Lower bounds from spin-reflection positivity for a C₁₂H₁₀ hydrocarbon with one square and one hexagon in the Pariser–Parr–Pople model

The molecule is C₁₂H₁₀, with the SMILES C=C1C=C(c2ccccc2)C1=C. Its 12 carbons, numbered in that order, have one π orbital each, and the 13 bonds are 1–2–…–10, 11–12, 2–11, 4–11 and 5–10. The Hamiltonian is H = −Σ tᵢⱼhᵢⱼ + U Σ nᵢ↑nᵢ↓ + Σ Vᵢⱼ(nᵢ − 1)(nⱼ − 1), where hᵢⱼ = Σσ (c†ᵢσ cⱼσ + h.c.) hops along a bond. The hopping tᵢⱼ is 2.6 eV on 1–2, 3–4 and 11–12, 2.2 eV on 2–3, 2–11, 4–5 and 4–11, and 2.4 eV on the other bonds, with U = 11.26 eV. The geometry is idealized as flat, with bonds of 1.4 Å, regular rings and radial bonds from the rings; 3–4–5–10 is trans. The last sum has each pair of atoms once. At r Å apart, Vᵢⱼ is Ohno's form U/√(1 + (Ur/14.4)²) rounded to 0.01 eV, which at the shortest distances gives 7.59 eV at 1.40 Å, 6.11 eV at 1.98 Å and 5.25 eV at 2.425 Å.

E(M) is the lowest energy of this finite lattice model with 12 π electrons and Sᶻ = M, that is, with total spin at least M. We certify these energies and the spin gap.

Bounds are rounded outwards (lower ones down, upper ones up), unless marked ≈. Differences and percentages come from the printed numbers.

Atoms 1, 3, 5, 7, 9 and 11 form one sublattice, against six in the other, and we start from half the difference, M = 0. Exchange particles and holes for the down spins, with a sign on one sublattice. A state becomes a 924×924 matrix W, indexed by the occupations a of six up electrons and b of six down holes. H acts as L(W) = TW + WT + D∘W, where T is the spinless hopping, ∘ multiplies entries, and D(a, b) = ½Σᵢⱼ Vᵢⱼ(aᵢ − bᵢ)(aⱼ − bⱼ) with Vᵢᵢ = 11.26 eV. Moving one electron from atom 1 to 2 costs D = 11.26 − 7.59 = 3.67 eV. The matrix V has no eigenvalue below 1.61 eV, so the cross term −a·Vb is minus a Gram matrix.

Replacing a Hermitian W by |W| can't raise that term and changes no other, so some lowest state has W₀ ⪰ 0 (Lieb). If W ≻ 0 and L(W) ⪰ eW, then E(0) tr(W₀W) = tr(W₀L(W)) ≥ e tr(W₀W). This matrix form of Barta's bound needs only 924×924 factorizations for 853,776 amplitudes. The Hückel levels are ±5.674, ±4.708, ±2.873, ±2.400, ±2.039 and ±1.294 eV. W = 1 has L(W) = 2T, so the lowest six give e ≈ 2×(−18.988) = −37.976 eV. The best determinant found gives −25.76277 eV and a converged Lanczos vector −27.57152 eV. Errors below are measured from the latter, as shares of the correlation energy between the two, 1.80875 eV.

The matrix exp(−βT) is a projected spin-density-wave state, and multiplying its entries by exp(−gD), a Jastrow factor, keeps it positive (β and g are in 1/eV). With tr W² = 1 and δ = 10⁻⁷ added to the diagonal, the largest e and the Rayleigh quotient bracket E(0) (a dash is below −100):

β | g = 0 | g = 0.02 | g = 0.05 | g = 0.07 | g = 0.1
0.3 | [−39, −24.2] | [−30.2, −23.9] | [−29.4, −23.2] | [−29.7, −22.6] | [−30.3, −21.6]
0.5 | [–, −26.1] | [−75, −26.4] | [−30.7, −26.5] | [−28.49, −26.3] | [−29.2, −25.7]
0.7 | [–, −26.1] | [–, −26.74] | [−46, −27.21] | [−30.7, −27.28] | [−29.3, −27.08]
1.5 | [–, −25.6] | [–, −26.4] | [−83, −27.14] | [−65, −27.38] | [−50, −27.43]
3 | [–, −25.5] | [–, −26.3] | [–, −27.10] | [–, −27.35] | [–, −27.41]
10 | [–, −25.5] | [–, −26.3] | [–, −27.10] | [–, −27.35] | [–, −27.41]

The best lower bound here, at β = 0.5 and g = 0.07, errs by 51%, and the best upper bound, at β = 1.5 and g = 0.1, by 7.8%. The latter state's own lower bound is worse than that of W = 1. Lanczos vectors grown from W = 1 needn't be positive, so δ is tuned for their lower bounds.

steps | least eigenvalue of W | δ | E(0) ≥ | error | E(0) ≤ | error
4 | −0.04 | 0.1 | −32.70 | 284% | −20.804 | 374%
8 | −0.02 | 0.1 | −28.89 | 73% | −26.858 | 39%
12 | −0.006 | 0.1 | −30.37 | 155% | −27.551 | 1.1%
16 | −9×10⁻⁴ | 0.03 | −29.98 | 133% | −27.57078 | 0.041%
24 | −10⁻⁵ | 10⁻⁴ | −27.629 | 3.2% | −27.57151 | 0.00055%

After 85 Lanczos steps, W's eigenvalues begin 0.927, 0.195, 0.179, 0.122 and 0.105, and 50 of the 924 are below 10⁻⁷. With δ = 10⁻⁹ it proves −27.57153 ≤ E(0) ≤ −27.57152 eV, in 7.4 s. Other sectors go the same way.

M | size of W | free electrons | E(M) ≥ | E(M) ≤ | E(M) − E(M − 1)
0 | 924 | −37.976 | −27.5716 | −27.5715 | –
1 | 792 | −35.388 | −25.3842 | −25.3841 | [2.1873, 2.1875]
2 | 495 | −31.310 | −22.4271 | −22.4270 | [2.9570, 2.9572]
3 | 220 | −26.510 | −18.7628 | −18.7627 | [3.6642, 3.6644]
4 | 66 | −20.764 | −14.2505 | −14.2503 | [4.5122, 4.5125]
5 | 12 | −11.348 | −7.8485 | −7.8484 | [6.4018, 6.4021]
6 | 1 | 0.000 | 0.0000 | 0.0000 | [7.8484, 7.8485]

So the ground state is a singlet, and the lowest state of higher spin is 2.1873 to 2.1875 eV above it, against 2.588 eV for free electrons.